Weighted clusters for the spin-1/2 Heisenberg model on the pendant-spin star lattice, J = (1, 1, 1)

Spins 1/2 sit on the infinite star lattice with one extra site hanging from every site. Its 2D cell has twelve sites (A1 to A6, B1 to B6), and A6(0,−1) is A6 shifted by (0,−1) cells. Each cell's 15 bonds form three symmetry classes:
class 1, J₁ = 1: A1–A2, A1–A4, A2–A4, A3–A5, A3–A6, A5–A6 (making triangles)
class 2, J₂ = 1: A1–A6(0,−1), A2–A3, A4–A5(−1,0) (making dimers)
class 3, J₃ = 1: A1–B3, A2–B1, A3–B2, A4–B4, A5–B5, A6–B6 (to the pendant sites, making dimers)
H = Σ J Sᵢ·Sⱼ counts each bond once, with ħ = 1. Bound the ground-state energy per site, e.

Bounds are rounded outwards (lower ones down, upper ones up). Unless stated otherwise, gaps and percentages come from the printed numbers.

Let c₁, c₂, c₃ be the means of ⟨S·S⟩ over each class. Then e = 0.5 c₁ + 0.25 c₂ + 0.5 c₃. Adding angular momenta shows c₂ + c₃ ≥ −1 on a two-arm star (A1, B3, A6(0,−1)) and 2c₁ + c₃ ≥ −5/4 on a three-arm star (A1, A2, A4, B3). Multiplying by 0.25 and 0.25 and summing gives e ≥ −0.5625.

Any state bounds e from above. These repeat a unit along the given cell vectors, perhaps with commuting or disjoint gates on top, so that interval arithmetic can evaluate them on the infinite lattice.
optimized unit | repeated by | e ≤
twelve unentangled spins | (1,0) (0,1) | −0.25 + 10⁻⁶
twelve spins with 15 commuting gates exp(−iθSᶻSᶻ), one a bond, in local axes | (1,0) (0,1) | −0.3900
one 12-site cluster | (1,0) (0,1) | −0.4250
one 12-site cluster joined by two 4-site gates | (1,0) (0,1) | −0.4397

For Anderson's cluster bound, spread one cell's total couplings, 6 for c₁, 3 for c₂ and 6 for c₃, over the matching terms in a cluster, to make an operator W. Averaged over its symmetry copies, ⟨W⟩ = 12e in the ground state, so e ≥ λ/12 for its lowest eigenvalue λ. The weights can be tuned, and other terms added with weights that cancel over equivalent places, since neither changes that average. These are six of 48 clusters tried with tuned weights, each the best trade-off of bound and simplicity in its size range, except V, picked as a weaker contrast:
I, A1 with its four neighbours and one further site: A1, A6(0,−1), B3, B6(0,−1), A2, A4
II, a class-2 bond with its six neighbours: A1, A6(0,−1), B3, B6(0,−1), A2, A4, A3(0,−1), A5(0,−1)
III, a class-1 triangle with its six neighbours: A1, A2, A4, B1, B3, B4, A3, A5(−1,0), A6(0,−1)
IV, A1 with its four neighbours and seven further sites: A1, A6(0,−1), B3, B6(0,−1), A2, A4, A3(0,−1), A5(0,−1), B1, B4, A3, A5(−1,0)
V, B1 with its one neighbour and eleven further sites: B1, A2, A3, A1, A4, B3, B4, A5(−1,0), A6(0,−1), A5(0,−1), A6(−1,0), A3(−1,0), A3(0,−1)
VI, a class-2 bond with its six neighbours and eight further sites: A1, A6(0,−1), B3, B6(0,−1), A2, A4, A3(0,−1), A5(0,−1), B1, B4, B2(0,−1), B5(0,−1), A3, A2(0,−1), A5(−1,0), A4(1,−1)

The table has certified lower bounds on e, with the number of free weights in brackets. The gap is from a row's best bound to the best trial state's energy, relative to that energy's magnitude, 0.4397.
cluster | sites | bonds by class | equal weights | tuned weights | added pair terms | added four-site terms | gap | seconds
I | 6 | 3+1+2 | −0.5291 | −0.4544 (2) | −0.4544 (3) | none free | 3.3% | <0.1
II | 8 | 6+1+2 | −0.5291 | −0.4544 (1) | none free | none free | 3.3% | 0.3
III | 9 | 3+3+3 | −0.4487 | none free | none free | none free | 2.0% | <0.1
IV | 12 | 6+3+4 | −0.4882 | −0.4457 (6) | −0.4443 (19) | not run | 1.0% | 1
V | 13 | 9+3+3 | −0.4945 | −0.4487 (6) | −0.4460 (24) | not run | 1.4% | 4
VI | 16 | 6+5+6 | −0.4522 | −0.4456 (3) | −0.4434 (12) | not run | 0.84% | 23
On VI, tuned weights close 53% of the gap from −0.4522 and added pair terms 18%. The 12 sites of IV beat the 13 of V by 0.0017.

Number the sites of IV from 1 to 12. Each row's terms share its weight evenly.
for | terms | equal weight | mean in a ground state of that W | tuned weight
c₁ | 1–5, 1–6 | 2 | −0.088 | 3.1
c₁ | 2–7, 2–8 | 2 | 0.000 | 1.78
c₁ | 5–6 | 1 | −0.167 | 0.9
c₁ | 7–8 | 1 | −0.750 | 0.22
c₂ | 1–2 | 1 | −0.151 | 2.3
c₂ | 5–11, 6–12 | 2 | −0.357 | 0.7
c₃ | 1–3 | 1.5 | −0.700 | 2.45
c₃ | 2–4 | 1.5 | −0.723 | 2.04
c₃ | 5–9, 6–10 | 3 | −0.588 | 1.51
Equal weights let c₁ be −0.750 on 7–8 but 0.000 on the equivalent 2–7. Tuning gives these two terms the weights 0.22 and 0.89, and both means become −0.146 in a mixture of the tuned W's lowest states. For total Sᶻ = 0, 1, 2, 3, 4, W's lowest levels are −5.3504, −5.3464, −5.3464, −4.6430, −3.5365, and no other sector goes below the least of them. With these rounded weights, interval Cholesky factorization proves W ≥ −5.3504, so e ≥ −0.4459. The table's −0.4457 comes from a separate certificate, with the weights tuned to seven decimals.

That optimum still tells apart operators that the lattice makes equivalent. Added terms equalize the sets (a) and (b) in turn, each the best of up to four tried, using four of the 13 further free weights.
set | added terms | mean just before its turn | weight
(a) | S·S on 2–11, 2–12 | −0.030 | 0.043
(a) | S·S on 11–12 | −0.430 | −0.043
(b) | S·S on 1–9, 1–10 | 0.109 | −1.26
(b) | S·S on 3–5, 3–6 | 0.115 | 0.66
(b) | S·S on 4–7, 4–8 | 0.120 | 1.321
(b) | S·S on 5–10, 6–9 | 0.110 | −0.721
The nine earlier weights are now 2.966, 2.266, 0.641, 0.127, 2.144, 0.856, 2.533, 1.758, 1.709. With this rounding, W ≥ −5.3337, so e ≥ −0.4445, a gain of 0.0014. With unrounded weights, the two steps bring 35% and 65% of the gain. The table's −0.4443 comes from a separate certificate, with all 19 free weights tuned to seven decimals.

The best lower bound is the table's entry for VI with added pair terms, whose certificate isn't printed. So −0.4434 ≤ e ≤ −0.4397, which is 0.1897 to 0.1934 below the unentangled state's −0.25. Diagonalizing 12 sites with periods (1,0) (0,1) gives an uncertified −0.4448, which the lower bound rules out for the infinite lattice.
uncertified mean | optimum of cluster VI | best trial state | difference × coefficient in e
c₁ | −0.1418 | −0.1333 | 0.0043
c₂ | −0.2303 | −0.2013 | 0.0073
c₃ | −0.6297 | −0.6456 | −0.0080
The last column adds up to 0.0036, which differs from cluster VI's gap of 0.0037 owing to rounding.

Retuning cluster IV, without added terms, at other values of J₂ gives these bounds, beside its uncertified means:
J₂ | e ≥ | c₁ | c₂ | c₃
0.25 | −0.4183 | −0.15 | −0.05 | −0.68
0.5 | −0.4235 | −0.15 | −0.11 | −0.67
0.75 | −0.4325 | −0.15 | −0.18 | −0.65
1.25 | −0.4630 | −0.14 | −0.31 | −0.59
1.5 | −0.4841 | −0.14 | −0.37 | −0.55
2 | −0.5368 | −0.13 | −0.47 | −0.48
Used as a trial state at another J₂, the original ground state has energy e + (0.25 c₂)(J₂ − 1), which can't be below that row's bound. Since e ≤ −0.4397, J₂ = 1.5 gives c₂ ≥ (−0.4841 + 0.4397)/0.125 ≥ −0.356 and J₂ = 0.5 gives c₂ ≤ (−0.4235 + 0.4397)/(−0.125) ≤ −0.129.